Diffusion coefficient of a lattice gas whose particles have two internal states

Each site of an infinite chain is empty (0) or holds one particle, in state X or Y. Strings of adjacent sites change at these rates:
X0 ⇌ 0X: 2 both ways
Y0 ⇌ 0Y: 1 both ways
X ⇌ Y: 1 forward, 3 back
In equilibrium the sites are independent, and 0, X, Y have probabilities 1/5, 3/5, 1/5. Particles are conserved, so there is no gap: if nothing else is conserved, hydrodynamics predicts that a wave of small wave number k relaxes at the rate Dk². Bound the Green–Kubo coefficient D.

Bounds are rounded outwards (lower ones down, upper ones up). Percentages come from the printed bounds, and the one after “at least” is rounded down.

The density is 4/5, and the particle number's variance per site is χ = 4/25. By the Varadhan–Spohn formula, Dχ is the infimum of ΣPc(d + δG)². The sum is over the forward moves, of probability P, rate c and particle displacement d, and δG is the change in any weighted count G of local patterns. G = 0 gives Dχ ≤ (3/25)(2) + (1/25) = 7/25, so D ≤ 7/4.

Upper bounds. Let N count a pattern, with * for any site. Scaling one count optimally removes b²/A, where b = ΣPc·d·δG and A = ΣPc·δG². For G = N(XY) − N(YX), the flux Pc splits by (d, δG), apart from (0, 0), as (0, −1): 12/125, (0, 1): 12/125, (1, −2): 9/625, (1, −1): 12/625, (1, 0): 4/25, (1, 1): 48/625, (1, 2): 6/625. The distinct gains from a pattern of up to 3 sites that contains no 0, alone or less its mirror image:
G | b | A | D ≤
N(XY) | 3/125 | 51/125 | 1.742
N(XXY) | 9/625 | 828/3125 | 1.746
N(XYY) | 3/625 | 462/3125 | 1.750
N(XY) − N(YX) | 6/125 | 48/125 | 1.713
N(XXY) − N(YXX) | 18/625 | 198/625 | 1.734
N(XYY) − N(YYX) | 6/625 | 66/625 | 1.745
Together, N(XY) − N(YX) and N(X*Y) − N(Y*X) have A = [[48,−12], [−12,48]]/125 and b = (6/125, 0). The weights −A⁻¹b = (−2/15, −1/30) remove b·A⁻¹b, and give D ≤ 1.710.

Lower bounds. Take other reversible rates a, of either sign, on the same moves, such that forward minus backward rates in a window equal h(window less its last site) − h(window less its first). Then ΣPa·δG = 0 for every G, and Cauchy–Schwarz gives Dχ ≥ (ΣPad)²/Σ(Pa²/c).
With each rule padded to 2 sites (an odd extra site goes on the right), take a = 1 for X0→0X, 1 for Y0→0Y, and otherwise 0. Then h = [X] + [Y], where brackets test a pattern. So Dχ ≥ (4/25)²/(1/10), and D ≥ 8/5.
With each rule padded to 3 sites (an odd extra site goes on the right), take a = 11 for X00→0X0, 11 for X0X→0XX, 11 for X0Y→0XY, 7 for Y00→0Y0, 7 for Y0X→0YX, 7 for Y0Y→0YY, 1 for 0XX→0YX, 1 for 0XY→0YY, −1 for XX0→XY0, −1 for YX0→YY0, and otherwise 0. Then h = 11[X*] − [XX] − [XY] + 7[Y*] + 3[YX] + 3[YY]. So Dχ ≥ (8/5)²/(2353/250), and D ≥ 1.699.

Optimizing over all patterns, or all such rates, within a window:
sites | independent choices of a | D ≥ | D ≤ | seconds
2 | 1 | 1.600 | 1.7125 | <0.01
3 | 3 | 1.6999 | 1.70986 | 0.01
4 | 10 | 1.7041 | 1.70965 | 0.2
5 | 28 | 1.70892 | 1.70964 | 0.7
6 | 87 | 1.70925 | – | 0.7

So 1.70925 ≤ D ≤ 1.70964, a width of 0.023% of the upper bound. The uncorrelated estimate G = 0 is too high by at least 2.3%. With the same rates at other densities (a on 5 sites, G on 4):
density | bound from G = 0 | D ≥ | D ≤
4/13 | 1.750 | 1.731 | 1.733
4/7 | 1.750 | 1.718 | 1.720
12/13 | 1.750 | 1.704 | 1.705
36/37 | 1.750 | 1.702 | 1.703